Gap of an XYZ ferromagnet at its factorizing field on the Shastry–Sutherland lattice

Spins ½ sit on the Shastry–Sutherland lattice (each site has 4 axial bonds and 1 diagonal bond). H sums a term h over the bonds: P + (1/2)Q, where P projects on |↑↑⟩ − 2|↓↓⟩ and Q on the singlet. Bound the least nonzero level Δ in the limit of large tori.

All bounds are rounded outwards (lower ones down, upper ones up). The percentage width comes from the printed bounds.

In Pauli matrices, h = 3/8 − (13/40)XX′ + (3/40)YY′ + (1/8)ZZ′ − (3/20)(Z + Z′). The two uniform products of |↑⟩ ± (√2/2)|↓⟩ have zero energy, and overlap by 1/3 per site.

Upper bounds. Call one ground state's spin 0 and the orthogonal spin 1. Then h gives 01 the energy 13/20 and 11 the energy 1/5, with amplitude 3/20 for 01 ↔ 10 and −√2/5 for 01 ↔ 11. Waves of a few flips become orthogonal to both ground states on large tori. One flip spread evenly over all sites costs 5 × 4/5 = 4. The normalized uniform waves of one flip, two on axial bonds and two on diagonal bonds have the matrix [[4,−4/5,−2/5], [−4/5,111/20,3/10], [−2/5,3/10,27/5]], whose lowest level gives Δ ≤ 3.63. The best one-flip Bloch wave found gives Δ ≤ 2.81. Bloch waves of all configurations within 1 move of one flip (14 per cell, 0.04 s) give 2.74, and 97.7% of the best one's weight is on single flips. Allowing up to 4 moves gains nothing in the first 3 digits.

Lower bounds come from H² ≥ γH. In H², products of disjoint bonds are ≥ 0, and adjacent ones obey {h,h′} ≥ −c(h + h′), with c set by the worse parity sector of three spins:
on ↓↑↑, ↑↓↑, ↑↑↓, ↓↓↓: h + h′ = [[9,−5,0,−8], [−5,10,−5,0], [0,−5,9,−8], [−8,0,−8,32]]/20, {h,h′} = [[40,−45,89,−168], [−45,50,−45,80], [89,−45,40,−168], [−168,80,−168,512]]/400, c = 49/180
Also (1/2)h ≤ h² ≤ h. So each bond is left with γ = 1/2 − 8 × 49/180 ≈ −1.7, which proves nothing.

Knabe's argument squares the star of bonds at each site, which counts each adjacent pair once and each h² twice. The star of 5 has gap ≥ 0.568. Then each bond is left with γ = 0.568 + 0.568 − 1, and Δ ≥ 0.136.
The triangles of bonds have gap 19/20. Square each instead, correct the count of h², and pay c for the adjacent pairs left over. Then the weakest bonds, the axial ones, are left with γ = 1 × 0.95 − 6 × 49/180 ≈ −0.68, which proves nothing.

A semidefinite program instead splits H² − γH, sharing out its nearby products and each P and Q among clusters so that every cluster's operator is ≥ 0:
clusters added | shapes so far | unknown weights | Δ ≥ | seconds
three connected sites | 4 | 12 | fails (≈ −0.41) | 0.02
a site with its neighbours and all their mutual bonds | 5 | 38 | 0.858 | 0.1
loops of 3 and 4 sites | 6 | 42 | 1.17 | 0.1
all connected sets of 4 | 20 | 171 | 1.17 | 0.3
all connected sets of 5 | 72 | 1005 | 1.78 | 3
Without the products of disjoint bonds, the last row would give 0.783.

So 1.78 ≤ Δ ≤ 2.74, a width of 35% of the upper bound.